The vertical singlet–triplet gap of trans-p-coumaric acid, by partitioning

trans-p-Coumaric acid, C₉H₈O₃, has the SMILES OC(=O)/C=C/c1ccc(O)cc1, whose order numbers its heavy atoms. It is held planar, with these (y, z) in Å: O1 (−1.10, 4.52), C2 (−0.03, 3.67), O3 (1.12, 4.08), C4 (−0.46, 2.26), C5 (0.46, 1.28), C6 (0.23, −0.16), C7 (1.34, −1.03), C8 (1.18, −2.41), C9 (−0.11, −2.97), O10 (−0.34, −4.31), C11 (−1.23, −2.12), C12 (−1.06, −0.75), H on O1 (−0.72, 5.42), H on O10 (0.51, −4.78). The other hydrogens lie on the outer bisectors, with C–H = 1.09 Å. Ĥ is the Coulomb Hamiltonian of 8 of its 14 valence π electrons (78 electrons in all are frozen) in 8 orbitals: π₄² π₅² π₆² π₇² of Hartree–Fock (RHF) in 6-31G, and the lowest 4 of the 5 virtual π combinations closest to the STO-3G space. Its rounded integrals define a finite-basis problem, not the continuum one. Energies are in mEh, with totals counted from E(RHF) = −569.826 Eh. The Fock levels are π₄ −481, π₅ −413 (28% on C5), π₆ −364, π₇ −308, π₈ 125 (23% on C5), π₉ 213 (27% on C12), π₁₀ 240 (25% on C2) and π₁₁ 349 (27% on C4). Percentages are uncertified weights of orbitals on atoms and, below, of vectors in excitations i → a of the RHF determinant (only the largest are listed). The active orbitals are then relaxed to minimize the mean energy of the two states below (CASSCF), and keep their names.

Bound G = E(triplet) − E(singlet) between the lowest states of each spin in these orbitals (labels in Cs), from growing sets of perturbatively selected configurations. Bounds are rounded outwards. Widths are taken from the printed bounds; other table entries, intermediate steps and diagnostics use unrounded values.

As an exception, the bounds on G come from the printed bounds on the two energies. The Ritz bound U is rounded up.

Each set starts from the heaviest configuration in its spin's lowest state, as found by an untimed diagonalization. The kept configurations give a Ritz bound U, with residual r. Replacing Ĥ's block among the others by anything smaller gives a lower bound, as a small Schur complement. Two choices are a flat floor q, and a scaled diagonal U + κ(D − U), with D each configuration's mean energy. The best q and κ are found from that whole block, and proved by Cholesky factorizations. For small r, the scaled bound is usually about U − e₂/κ, where e₂ = Σr²/(D − U) is the second-order correction.

The singlet (1764 ¹A′ states) starts from RHF's occupations. Its largest second-order terms are 11.0 (π₆² → π₉²), 5.67 (π₆ π₇ → π₉ π₁₀) and 4.98 (π₆ π₇ → π₈ π₉). With a residual norm of 226.42 and q = 160, the flat bound is 80.76 − √(79.24² + 226.42²) ≈ −159.2.
kept | ms | U | ‖r‖ | q | flat bound | e₂ | κ | scaled bound | state that limits κ
1 | 1800 | 1.6 | 226 | 160 | −159.2 | 65.0 | 0.31 | −131.3 | 25% π₇² → π₈²
6 | 1500 | −19.5 | 195 | 162 | −144.5 | 40.9 | 0.33 | −113.6 | 25% π₇² → π₈²
28 | 1600 | −48.6 | 142 | 163 | −147.6 | 19.4 | 0.40 | −103.2 | 22% π₆ → π₈
107 | 1500 | −67.7 | 75.0 | 179 | −99.9 | 3.64 | 0.46 | −76.9 | 25% π₆ → π₈
312 | 1700 | −71.4 | 34.0 | 339 | −74.6 | 0.699 | 0.54 | −72.8 | 12% π₄ π₇ → π₈ π₉
796 | 3100 | −72.174 | 9.56 | 489 | −72.358 | 0.0488 | 0.60 | −72.262 | 3.3% π₄ π₅ π₆ → π₈ π₁₀²
With 312 kept, the scaled bound is 0.57 under the uncertified −72.228, and the flat one 2.4. Plain U − e₂ is no bound: with 1 kept it gives −63.4, above that −72.228.

The triplet (2352 ³A′ states) starts from π₇ → π₈. Left outside is a state that is 46% π₅ → π₈, too low for a useful κ. With a residual norm of 224.05 and q = 119, the flat bound is 142.24 − √(23.24² + 224.05²) ≈ −83.1.
kept | ms | U | ‖r‖ | q | flat bound | e₂ | κ | scaled bound | state that limits κ
1 | 1900 | 165.5 | 224 | 119 | −83.1 | – | – | – | 46% π₅ → π₈
7 | 4100 | 120.8 | 201 | 143 | −79.2 | 58.2 | 0.10 | −54.7 | 41% π₇ → π₉
34 | 4300 | 90.8 | 174 | 143 | −77.3 | 32.4 | 0.20 | −22.9 | 35% π₇ → π₉
131 | 4200 | 62.7 | 104 | 168 | −32.6 | 8.87 | 0.35 | 34.0 | 53% π₇ → π₉
399 | 3400 | 54.2 | 58.3 | 351 | 37.7 | 2.30 | 0.46 | 48.3 | 24% π₅ π₆ → π₈²
1060 | 6800 | 51.65 | 17.6 | 471 | 50.78 | 0.183 | 0.60 | 51.31 | 3.7% π₄ π₅ π₆ π₇ → π₈ π₉² π₁₀
With 399 kept, the scaled bound is 3.1 under the uncertified 51.439, and the flat one 14. Plain U − e₂ is no bound: with 7 kept it gives 62.6, above that 51.439. Ignoring the signs outside the kept 399, as Gershgorin's discs do, would cut κ from 0.46 to −1.04.

Row by row, with the better lower bound, G lies in [−84.7, 296.8], [−35.2, 234.4], [25.7, 194.0], [101.7, 139.6], [119.7, 127.0] and [123.484, 123.912]. The last is [3.360, 3.372] eV, with a width of 0.35% of the uncertified |G| = 123.7 mEh. In this space the singlet is lower, as row 3 is the first to show.